CH₃ torsion in 2-methyl-1,3-dioxane: the A–E splitting

The CH₃ group of 2-methyl-1,3-dioxane (SMILES CC1OCCCO1), in one puckered conformation, turns about its C–C bond. In cm⁻¹, on 2π-periodic functions,

H = −5.36 d²/dφ² + V, V = 954(1 − cos 3φ)/2 − 2(1 − cos 6φ)/2.

V was fitted to MP2/def2-TZVP energies along a relaxed scan, and F = 5.36 comes from the reduced moment of inertia; the rounded numbers define H.

H mixes the waves exp(imφ) only within a class of m modulo 3. Let E_A and E_E be the lowest levels for m ≡ 0 and m ≡ 1, and bound δ = E_E − E_A. All claims are about this model, not about experiment.

Bounds, including derived ones, are rounded outwards (lower ones down, upper ones up). Widths, ratios and the difference of two Ritz values come from the printed numbers.

With c = cos 3φ, V = 475 − 477c + 2c² ≥ 0. The positive function exp(bc) has local energy Hψ/ψ = V + 48.24(bc − b²(1 − c²)). At b = 2.1 that is 262.2616 − 375.696c + 214.7384c², least at c = 0.875, so by Barta's inequality both levels are at least 97.93.

In plane waves the diagonal is 5.36m² + 476, and m is coupled to m ± 3 by −238.5 and to m ± 6 by 0.5. For E_E keep the 5 waves m = −5, −2, 1, 4, 7, whose diagonal entries are 610, 497.44, 481.36, 561.76, 738.64. The lowest eigenvector of this block is about (0.269, 0.562, 0.638, 0.424, 0.161), and gives E_E ≤ 113.0.

Since V ≥ 0 and E_E ≤ 113, on the omitted waves H − E_E is at least the diagonal matrix 5.36m² − 113, which is 230.04 at m = −8, 423 at m = 10, 535.56 at m = −11 and 792.84 at m = 13, and larger beyond. Eliminating them (a Schur complement) therefore takes at most Σₘ H_am H_mb/(5.36m² − 113) from the block, as a matrix in a and b. The corners lose 238.5²/230.04 + 0.5²/535.56 = 247.27 at m = −5 and 238.5²/423 + 0.5²/792.84 = 134.47 at m = 7; the off-diagonal entries beside them lose −0.518 and −0.282, and the diagonal loses 0.00109 at m = −2 and 0.000591 at m = 4. With 76.8 subtracted from its diagonal, the lowered block has the positive pivots 285.9, 222.6, 149.9, 107.1, 1.1. So E_E ≥ 76.8.

Keeping more waves of least |m| in each class gives (fewer than 3 do not bound δ, and are left out):

waves | E_A | E_E | δ | width/final δ | time
3 | [−1390, 163] | ≤ 166.3 | no bound | – | 5 ms
5 | [89.9, 111.4] | [76.8, 113.0] | [−35, 24] | 1500000 | 20 ms
7 | [103.38, 104.31] | [103.0, 104.6] | [−1.4, 1.3] | 69000 | 30 ms
9 | [103.767, 103.794] | [103.759, 103.808] | [−0.035, 0.041] | 1900 | 50 ms
11 | [103.77543, 103.77584] | [103.77534, 103.77624] | [−0.0005, 0.0009] | 36 | 60 ms
13 | [103.7755238, 103.7755275] | [103.7755620, 103.7755716] | [3.4×10⁻⁵, 4.8×10⁻⁵] | 0.36 | 90 ms
15 | [103.775524475, 103.775524496] | [103.775563782, 103.775563844] | [3.9286×10⁻⁵, 3.9369×10⁻⁵] | 0.0021 | 100 ms
17 | [103.77552447853, 103.77552447861] | [103.77556379116, 103.77556379142] | [3.931255×10⁻⁵, 3.931289×10⁻⁵] | 8.6×10⁻⁶ | 100 ms

With 3 waves the omitted floor, 134 at |m| = 5, is not above the rounded upper bound 166.3, so E_E has no Schur bound. Barta's bound misses E_A by 5.8, or 150000 times δ, and the Schur bound overtakes it with 7 waves. The two levels' brackets separate with 13 waves. The difference of two Ritz values is no bound: with 11 waves it is 0.00040. For 2-methyl-1,3-dioxane the splitting is 1.1785 to 1.1786 MHz, 7.33×10⁻⁶ of the free rotor's value 5.36 cm⁻¹.

Changing one thing at a time:

change | waves | E_A | δ | lower end/3.931255×10⁻⁵
CD₃ (F = 2.76) | 23 | [75.098, 75.099] | [3.110×10⁻⁸, 3.111×10⁻⁸] | 0.000791
CT₃ (F = 1.89) | 27 | [62.370, 62.371] | [1.635×10⁻¹⁰, 1.636×10⁻¹⁰] | 4.16×10⁻⁶
cos 6φ term dropped | 17 | [104.15, 104.16] | [3.86950×10⁻⁵, 3.86955×10⁻⁵] | 0.984
coefficient 954 lowered to 810 | 17 | [95.314, 95.315] | [0.0001400, 0.0001401] | 3.56
coefficient 954 raised to 1100 | 19 | [111.71, 111.72] | [1.180×10⁻⁵, 1.181×10⁻⁵] | 0.300

Without the term in cos 6φ H is Mathieu's operator with q = 954/48.24 ≈ 19.7761. The deep-well formula 289.44·√(2/π)·q^(3/4)·exp(−4√q) gives 4.077×10⁻⁵, which is 1.05 times the certified 3.86950×10⁻⁵.

Gaps and ratios use the printed bounds unless stated. Intermediate decimals and uncertified values are each rounded from full precision. The final splitting is the row with 17 waves.